The one-dimensional exponential model of [H–He–H–H]³⁺

Two electrons on a continuous line repel by w(r) = exp(−r/2), in atomic units. Fixed nuclei of charges 1, 2, 1 and 1 at x = −5.25, −1.25, 1.25 and 5.25 attract each with v(x) = −exp(−|x + 5.25|/2) − 2 exp(−|x + 1.25|/2) − exp(−|x − 1.25|/2) − exp(−|x − 5.25|/2). E is the lowest singlet, and E′ the second singlet. Nuclear repulsion is not included.

Bounds, including those on v, orbital energies and Onsager's cost, are rounded outwards (lower ones down, upper ones up). Gaps come from the printed numbers.

Cutting the line at ±12 with Neumann conditions can only lower E, and v ≥ −0.045 outside. With one or two electrons out there, their repulsion dropped and the rest bounded as below, the energy is at least −1.825 − 0.045 = −1.870 or −2 × 0.045 = −0.090. So a lower bound for |x| < 12 holds on the whole line, up to −1.870.

At the nuclei, v(−5.25) = −1 − 2 exp(−2) − exp(−3.25) − exp(−5.25) = −1.315, v(−1.25) = −exp(−2) − 2 − exp(−1.25) − exp(−3.25) = −2.461, v(1.25) = −exp(−3.25) − 2 exp(−1.25) − 1 − exp(−2) = −1.747 and v(5.25) = −exp(−5.25) − 2 exp(−3.25) − exp(−2) − 1 = −1.218. Inside the cuts, orbitals 1 to 5 have energies of at least −1.825, −1.311, −1.020, −0.870, −0.714. Dropping w gives E ≥ −2 × 1.825 = −3.650.

Onsager: w is positive definite, so the two electrons with countercharges 0.1, 1.1, 0.5 and 0 at −5.25, −1.25, 1.25 and 5.25 have energy ≥ 0, self-terms included. In place of their repulsion, v becomes −0.9 exp(−|x + 5.25|/2) − 0.9 exp(−|x + 1.25|/2) − 0.5 exp(−|x − 1.25|/2) − exp(−|x − 5.25|/2), at a cost of ½(2 + 0.1² + 1.1² + 0.5² + 0²)w(0) + 0.55w(2.5) + 0.11w(4) + 0.05w(6.5) ≤ 1.910. The new levels inside the cuts give E ≥ −2 × 0.881 − 1.910 = −3.672, worse than dropping w.

A preliminary trial state gives E ≤ −3.06. Bazley's inequality w ≥ P[P(w + c)⁻¹P]⁻¹P − c holds for any projection P and shift c > 0. If P keeps the orbital products with energy under the cutoff −3.06 + c, all others stay at or above −3.06, and a finite matrix gives the bound. For the orbitals (1,1) alone, ⟨w⟩ ≈ 0.636 would become 1/1.301 − 0.2 ≈ 0.569 at c = 0.2. The cutoff −2.86 keeps (1,1) and (1,2), where 1/(w + 0.2) ≈ [[1.301, −0.122], [−0.122, 1.595]]. From unrounded entries and orbital energies, H becomes [[−3.0736, 0.0594], [0.0594, −2.7034]], which gives −3.083. The best trial state's main configurations in the first eight orbitals have these uncertified weights.
orbitals | energy | in that matrix's lowest state | in the best trial state
(1,1) | −2 × 1.825 = −3.650 | 0.9760 | 0.9147
(1,3) | −1.825 − 1.020 = −2.845 | left out | 0.0370
(1,2) | −1.825 − 1.311 = −3.136 | 0.0240 | 0.0239
(2,2) | −2 × 1.311 = −2.622 | left out | 0.0181
(1,5) | −1.825 − 0.714 = −2.539 | left out | 0.0032
(2,4) | −1.311 − 0.870 = −2.181 | left out | 0.0007
(2,5) | −1.311 − 0.714 = −2.025 | left out | 0.0005
all others | – | under 0.0005 | 0.0019

Rayleigh–Ritz with walls at ±12 gives upper bounds, and gaps are relative to w's effect, 0.585.
c | cutoff | Neumann states | lower | upper | gap | time
0.2 | −2.86 | 2 | −3.083 | −3.019 | 11% | 30 ms
0.7 | −2.36 | 6 | −3.0683 | −3.0601 | 1.4% | 20 ms
1.5 | −1.56 | 22 | −3.0659 | −3.0636 | 0.39% | 30 ms
3 | −0.06 | 82 | −3.06518 | −3.06456 | 0.11% | 40 ms
10 | 6.94 | 421 | −3.064940 | −3.064891 | 0.0084% | 0.18 s
30 | 26.94 | 1358 | −3.0649235 | −3.0649162 | 0.0012% | 2.4 s
So −3.0649235 ≤ E ≤ −3.0649162. The trial state has ⟨w⟩ ≈ 0.513 and largest natural occupations 1.952, 0.045, 0.003, under 0.001, with 0.04, 1.47, 0.49 and under 0.01 electrons nearest to x = −5.25, −1.25, 1.25 and 5.25.

The same method encloses the other state.
state | bound without w (inside the cuts) | main orbitals and weight | lower | upper | minus E
second singlet | −3.136 | (1,2), 66% | −2.716212 | −2.716192 | [0.3487042, 0.3487315]

Moving the four nuclei gives:
spacings | nuclear repulsion | that plus E | E′ − E
3, 1.5, 3 | 2w(1.5) + 3w(3) + 3w(4.5) + w(7.5) = 1.9538 | [−1.80869, −1.80865] | [0.49368, 0.49374]
3.5, 2, 3.5 | 2w(2) + 3w(3.5) + 3w(5.5) + w(9) = 1.4600 | [−1.91542, −1.91539] | [0.41703, 0.41708]
4, 2.5, 4 | 2w(2.5) + 3w(4) + 3w(6.5) + w(10.5) = 1.10058559 | [−1.9643380, −1.9643306] | [0.3487042, 0.3487315]
4.5, 3, 4.5 | 2w(3) + 3w(4.5) + 3w(7.5) + w(12) = 0.8355 | [−1.98298, −1.98293] | [0.28504, 0.28512]
5.5, 4, 5.5 | 2w(4) + 3w(5.5) + 3w(9.5) + w(15) = 0.4890 | [−1.98301, −1.98295] | [0.18004, 0.18014]